Building Bazley's bound for ¹A′, ³A′ and ³A″ in CHeH⁷⁺ (isosceles triangle with apex angle 120°, R = 0.8 bohr)

Two electrons move in the continuum around fixed nuclei: C and He are each a distance R from H, at an angle of 120°, where R = 0.8. In atomic units Ĥ = h₁ + h₂ + 1/r₁₂, with h = −∇²/2 − 6/r_C − 1/r_H − 2/r_He. Energies omit the nuclear repulsion, 2/0.8 + 6/0.8 + 12/1.386 ≈ 18.66. The point group is Cs, with C at (0.39, 0, 0), H at (−0.35, −0.32, 0) and He at (−0.99, 0.16, 0). In each of the sectors ¹A′ (totally symmetric), ³A′ and ³A″ (transforming like z), the levels are E₀ ≤ E₁ ≤ …, with each multiplet counted once. Which configurations carry the lower bound on E₀?

Bounds are rounded outwards (lower ones down, upper ones up). Gaps and percentages come from the printed numbers.

The states of h below −1.88 are counted by the eigenvalues above 1 of its Birman–Schwinger kernel. Expanding that in 1950 Sturmians, with a bound on the rest, shows that eigenvalue number 31 is at most 0.984, so there are only 30: 20×a′ + 10×a″. Gaussian orbitals |i⟩ approximate those, and 11×a′ + 4×a″ more, marked °, allow for correlation. Bounds on their residuals prove h ≥ Σ eᵢ|i⟩⟨i| − 1.88(1 − P), where P projects on all 45. These are the main ones used below, with their radius about the centre of charge, their mean inverse distance from each kind of centre (which shows where they sit) and their e:

orbital | √⟨r²⟩ | ⟨1/r_C⟩ | ⟨1/r_H⟩ | ⟨1/r_He⟩ | e
1a′ | 0.476 | 6.01 | 1.27 | 0.73 | −20.770
2a′ | 0.785 | 1.37 | 2.01 | 1.53 | −8.757
3a′ | 0.892 | 1.51 | 1.22 | 0.85 | −7.045
1a″ | 0.889 | 1.56 | 1.09 | 0.73 | −6.920
4a′ | 1.2 | 1.58 | 0.81 | 0.56 | −6.344
5a′ | 1.1 | 1.18 | 1.15 | 1.87 | −5.883
2a″ | 1.4 | 0.87 | 0.92 | 0.91 | −4.343
7a′ | 1.7 | 0.76 | 0.89 | 0.73 | −4.025
3a″ | 1.5 | 0.80 | 0.77 | 0.62 | −3.797
4a″ | 1.9 | 0.76 | 0.63 | 0.49 | −3.464
10a′ | 2.2 | 0.75 | 0.50 | 0.39 | −3.187
11a′ | 2.3 | 0.58 | 0.61 | 0.78 | −2.912
7a″ | 2.6 | 0.51 | 0.52 | 0.51 | −2.448
10a″ | 3.3 | 0.46 | 0.40 | 0.33 | −2.079
21a′° | 1.7 | 1.22 | 1.00 | 0.90 | −1.662
11a″° | 1.7 | 1.40 | 0.78 | 0.60 | −1.046
27a′° | 1.8 | 1.37 | 1.29 | 0.69 | −0.326
14a″° | 0.71 | 3.87 | 1.24 | 0.75 | 4.272
29a′° | 0.69 | 3.98 | 1.70 | 0.98 | 5.289
31a′° | 0.66 | 8.66 | 1.18 | 0.70 | 13.478

Without repulsion a configuration has its bare energy, the sum of its e. A state with an electron outside P is only known to lie above −20.770 − 1.88 = −22.650, a ceiling on every bound from these orbitals. Bazley's projection restores part of the repulsion: by Cauchy–Schwarz, 1/r₁₂ is at least the operator that is (Q r₁₂ Q)⁻¹ on a set Q of configurations and 0 elsewhere, so that replacement lowers every level. A bound is set either by an eigenvalue of the matrix inside Q or by something left outside. Q starts from the lowest configuration. Each later step adds the lowest one outside if that holds the bound down, and otherwise the one that gains most at that step. The first few give a certificate: with their bare energies D on a diagonal and a rounded matrix M ≥ Q r₁₂ Q, completing squares in D + M⁻¹ − x leaves as many negative ones as there are eigenvalues below x. That is done with the exact M⁻¹ and shown rounded, without terms under 0.0005, and rounding M and x can leave it a little below the table's row for the same configurations. The conclusions use each table's last row, and not these short certificates.

¹A′ has 31·32/2 (a′⊗a′) + 14·15/2 (a″⊗a″) = 601 configurations. From above, 128 correlated Gaussians give −37.8243, which leaves 3.7157 to recover from bare (1a′)².

added to Q | its bare energy | bound set by | E₀ ≥ | recovered
(1a′)² | −20.770 − 20.770 = −41.540 | Q's matrix | −38.794 | 73.9%
1a′ 31a′° | −20.770 + 13.478 = −7.292 | Q's matrix | −38.743 | 75.3%
1a′ 4a′ | −20.770 − 6.344 = −27.114 | Q's matrix | −38.679 | 77.0%
1a′ 2a′ | −20.770 − 8.757 = −29.527 | Q's matrix | −38.653 | 77.7%
1a′ 5a′ | −20.770 − 5.883 = −26.653 | Q's matrix | −38.623 | 78.5%
1a′ 10a′ | −20.770 − 3.187 = −23.957 | Q's matrix | −38.606 | 79.0%
1a′ 27a′° | −20.770 − 0.326 = −21.096 | Q's matrix | −38.584 | 79.6%
all 601 |  | Q's matrix | −38.206 | 89.7%

For the first three, with x = −38.687:

rows of M | rows of M⁻¹, to four decimals | diagonal of D + M⁻¹ − x
0.365  −0.055  −0.081 | 2.8656  0.4137  0.2863 | 0.0126
−0.055  0.428  −0.068 | 0.4137  2.4243  0.2182 | 33.8193
−0.081  −0.068  0.909 | 0.2863  0.2182  1.1419 | 12.7149

The quadratic form is about 33.819(v₂ + 0.012v₁ + 0.006v₃)² + 12.714(v₃ + 0.022v₁)² + 0.0012v₁². Outside Q nothing is below 1a′ 2a′ at −29.527, so E₀ ≥ −38.687, against the table's −38.679.

³A′ has 31·30/2 (a′⊗a′) + 14·13/2 (a″⊗a″) = 556 configurations. From above, 256 correlated Gaussians give −28.3245, which leaves 1.2025 to recover from bare 1a′ 2a′.

added to Q | its bare energy | bound set by | E₀ ≥ | recovered
1a′ 2a′ | −20.770 − 8.757 = −29.527 | Q's matrix | −28.529 | 83.0%
1a′ 5a′ | −20.770 − 5.883 = −26.653 | Q's matrix | −28.488 | 86.4%
1a′ 7a′ | −20.770 − 4.025 = −24.795 | Q's matrix | −28.479 | 87.2%
2a′ 4a′ | −8.757 − 6.344 = −15.101 | Q's matrix | −28.474 | 87.6%
1a′ 11a′ | −20.770 − 2.912 = −23.682 | Q's matrix | −28.470 | 87.9%
1a′ 21a′° | −20.770 − 1.662 = −22.432 | Q's matrix | −28.463 | 88.5%
1a′ 29a′° | −20.770 + 5.289 = −15.481 | Q's matrix | −28.458 | 88.9%
all 556 |  | Q's matrix | −28.408 | 93.1%

For the first three, with x = −28.481:

rows of M | rows of M⁻¹, to four decimals | diagonal of D + M⁻¹ − x
1.003  −0.267  −0.143 | 1.0659  0.2167  0.0789 | 0.0199
−0.267  1.278  0.097 | 0.2167  0.8300  −0.0297 | 2.6580
−0.143  0.097  1.666 | 0.0789  −0.0297  0.6087 | 4.2947

The quadratic form is about 4.295(v₃ + 0.018v₁ − 0.007v₂)² + 2.658(v₂ + 0.082v₁)² + 0.0007v₁². Outside Q nothing is below 1a′ 3a′ at −27.815, so E₀ ≥ −28.481, against the table's −28.479.

³A″ has 31·14 (a′⊗a″) = 434 configurations. From above, 256 correlated Gaussians give −26.2885, which leaves 1.4015 to recover from bare 1a′ 1a″.

added to Q | its bare energy | bound set by | E₀ ≥ | recovered
1a′ 1a″ | −20.770 − 6.920 = −27.690 | Q's matrix | −26.525 | 83.1%
1a′ 4a″ | −20.770 − 3.464 = −24.234 | Q's matrix | −26.496 | 85.2%
1a′ 2a″ | −20.770 − 4.343 = −25.113 | Q's matrix | −26.481 | 86.3%
1a′ 11a″° | −20.770 − 1.046 = −21.816 | Q's matrix | −26.470 | 87.0%
1a′ 10a″ | −20.770 − 2.079 = −22.849 | Q's matrix | −26.459 | 87.8%
1a′ 14a″° | −20.770 + 4.272 = −16.498 | Q's matrix | −26.449 | 88.5%
1a′ 7a″ | −20.770 − 2.448 = −23.218 | Q's matrix | −26.438 | 89.3%
all 434 |  | Q's matrix | −26.367 | 94.4%

For the first three, with x = −26.483:

rows of M | rows of M⁻¹, to four decimals | diagonal of D + M⁻¹ − x
0.859  −0.213  −0.162 | 1.2230  0.1414  0.1261 | 0.0160
−0.213  1.741  0.114 | 0.1414  0.5937  −0.0310 | 2.8427
−0.162  0.114  1.443 | 0.1261  −0.0310  0.7096 | 2.0796

The quadratic form is about 2.843(v₂ + 0.050v₁ − 0.011v₃)² + 2.079(v₃ + 0.061v₁)² + 0.0011v₁². Outside Q nothing is below 1a′ 3a″ at −24.567, so E₀ ≥ −26.483, against the table's −26.481.

Taking out of the full Q every configuration with an orbital of one symmetry lowers the bounds by:

orbitals | ¹A′ | ³A′ | ³A″
a′ | 3.334 (to bare (1a′)²) | 1.119 (to bare 1a′ 2a′) | 1.323 (to bare 1a′ 1a″)
a″ | 0.051 | 0.005 | 1.323 (to bare 1a′ 1a″)

The full bounds took 28 s. In the vector that attains each (uncertified), the slack comes from the projected repulsion and from replacing h by e. Those two parts reach from the unrounded bound up to that vector's own true energy, and so need not add up to the gap to the Gaussians' upper bound. That gap is also given relative to the ionization energy (the ion's ground energy, from a separate trial function, less this level's upper bound: −20.705 + 37.824 = 17.119 for ¹A′, −20.705 + 28.324 = 7.619 for ³A′, −20.705 + 26.288 = 5.583 for ³A″).

sector | leading weights | true − projected repulsion | ⟨h₁ + h₂⟩ − bare | gap
¹A′ | (1a′)² 0.994, 1a′ 4a′ 0.0013, 1a′ 2a′ 0.0012 | 3.5139 − 3.2400 = 0.2739 | 0.1274 | 0.3817 (2.2%)
³A′ | 1a′ 2a′ 0.983, 1a′ 5a′ 0.010, 1a′ 4a′ 0.0017 | 1.0742 − 1.0682 = 0.0060 | 0.0803 | 0.0835 (1.1%)
³A″ | 1a′ 1a″ 0.982, 1a′ 2a″ 0.0080, 1a′ 4a″ 0.0065 | 1.2725 − 1.2599 = 0.0126 | 0.0686 | 0.0785 (1.4%)